Counting the levels of OH⁸⁺ under −2 at R = 1.5

An electron in ℝ³ has H = −½Δ − 8/r_A − 1/r_B in atomic units, with A and B fixed 1.5 apart. How many states, not counting spin, lie below E = −2?

Intervals for energies are rounded outwards (lower ends down, upper ends up). The percentage comes from the printed numbers.

The united atom, of charge 9, has n < 9/2 there, or 1 + 4 + 9 + 16 = 30 states. The classical phase space holds 29.3. None of this is a proof.

With ξ = (r_A+r_B)/1.5, η = (r_B−r_A)/1.5 and axial angular momentum ±m, 2r_Ar_B(H + 2) splits into
X = −∂(ξ²−1)∂ + m²/(ξ²−1) + 2.25(ξ²−1) − 13.5ξ and Y = −∂(1−η²)∂ + m²/(1−η²) + 2.25(1−η²) − 10.5η.
Its positive prefactor keeps the number of negative directions, so each pair of eigenvalues with αᵢ + βⱼ < 0 is one level under −2, whose united-atom name has l = j+m and n = i+l+1. On Laguerre and Legendre series X and Y are diagonal plus squares. Dropping all squares gives αᵢ ≥ 3(2i+m+1) − m²/4 − 29.25 and βⱼ ≥ l(l+1) − 10.5. Keeping the squares among the first N and L coefficients raises these floors, and setting the other coefficients to zero gives ceilings. That brackets the number of levels at each m:
N | L | m=0 | m=1 | m=2 | m=3 | m≥4 | states | time
0 | 0 | 0–29 | 0–19 | 0–12 | 0–5 | 0–2 | 0–105 | 1 ms
2 | 3 | 5–23 | 5–13 | 3–5 | 1 | 0 | 23–61 | 7 ms
3 | 5 | 9–13 | 6–7 | 3 | 1 | 0 | 29–35 | 7 ms
4 | 7 | 10–12 | 6 | 3 | 1 | 0 | 30–32 | 9 ms
5 | 9 | 10–11 | 6 | 3 | 1 | 0 | 30–31 | 10 ms
6 | 12 | 10 | 6 | 3 | 1 | 0 | 30 | 10 ms

Here are the eigenvalues, each certified to a unit in its last place, and the last β with which each α has a negative sum. All of them grow with m, so the first empty m ends the list.
m = 0: α = −18.4, −12.6, −6.2, 2.8, 13.9, …; β = −5.7, 3.1, 9.3, 14.4, 21.8, …. −18.4 pairs up to 14.4 (1sσ to 4fσ); −12.6 pairs up to 9.3 (2sσ to 4dσ); −6.2 pairs up to 3.1 (3sσ, 4pσ); 2.8 pairs up to −5.7 (4sσ).
m = 1: α = −18.1, −10.8, −2.5, 7.7, …; β = −0.5, 7.4, 14.0, 21.8, …. −18.1 pairs up to 14.0 (2pπ to 4fπ); −10.8 pairs up to 7.4 (3pπ, 4dπ); −2.5 pairs up to −0.5 (4pπ).
m = 2: α = −17.3, −8.7, 1.0, …; β = 5.4, 13.4, 21.6, …. −17.3 pairs up to 13.4 (3dδ, 4fδ); −8.7 pairs up to 5.4 (4dδ).
m = 3: α = −16.3, −6.5, …; β = 12.4, 21.4, …. −16.3 pairs up to 12.4 (4fφ).
m = 4: α = −15.1, …; β = 21.0, …. No sum is negative.
That makes exactly 10 + 2×(6 + 3 + 1) = 30 states.

The last level in is 4sσ, in [−2.28, −2.27], and the first out is 5fσ, in [−1.74, −1.73]. Phase space was 2.3% too low.

At R = 3, X's last terms become 9(ξ²−1) − 27ξ, and Y's 9(1−η²) − 21η.
m = 0: α = −26.2, −18.0, −5.7, 9.6, 27.4, …; β = −12.9, 2.1, 13.9, 21.1, 27.2, …. −26.2 pairs up to 21.1 (1sσ to 4fσ); −18.0 pairs up to 13.9 (2sσ to 4dσ); −5.7 pairs up to 2.1 (3sσ, 4pσ); 9.6 pairs up to −12.9 (4sσ).
m = 1: α = −23.8, −12.9, 1.1, 17.8, …; β = −4.6, 9.1, 19.3, 27.1, …. −23.8 pairs up to 19.3 (2pπ to 4fπ); −12.9 pairs up to 9.1 (3pπ, 4dπ); 1.1 pairs up to −4.6 (4pπ).
m = 2: α = −20.8, −7.8, 7.8, …; β = 4.2, 16.6, 26.5, …. −20.8 pairs up to 16.6 (3dδ, 4fδ); −7.8 pairs up to 4.2 (4dδ).
m = 3: α = −17.5, −2.8, …; β = 13.5, 25.4, …. −17.5 pairs up to 13.5 (4fφ).
m = 4: α = −13.9, …; β = 23.7, …. No sum is negative.
That makes exactly 10 + 2×(6 + 3 + 1) = 30 states.

At R = 6, X's last terms become 36(ξ²−1) − 54ξ, and Y's 36(1−η²) − 42η.
m = 0: α = −46.1, −26.9, −3.2, 24.1, 54.4, …; β = −27.7, −0.7, 22.8, 41.3, 47.8, …. −46.1 pairs up to 41.3 (1sσ to 4fσ); −26.9 pairs up to 22.8 (2sσ to 4dσ); −3.2 pairs up to −0.7 (3sσ, 4pσ); 24.1 pairs up to −27.7 (4sσ).
m = 1: α = −37.8, −16.1, 9.6, 38.5, …; β = −13.3, 12.1, 33.4, 48.5, …. −37.8 pairs up to 33.4 (2pπ to 4fπ); −16.1 pairs up to 12.1 (3pπ, 4dπ); 9.6 pairs up to −13.3 (4pπ).
m = 2: α = −29.2, −5.2, 22.2, …; β = 1.3, 25.0, 44.1, …. −29.2 pairs up to 25.0 (3dδ, 4fδ); −5.2 pairs up to 1.3 (4dδ).
m = 3: α = −20.3, 5.7, …; β = 16.2, 38.1, …. −20.3 pairs up to 16.2 (4fφ).
m = 4: α = −11.2, …; β = 31.5, …. No sum is negative.
That makes exactly 10 + 2×(6 + 3 + 1) = 30 states.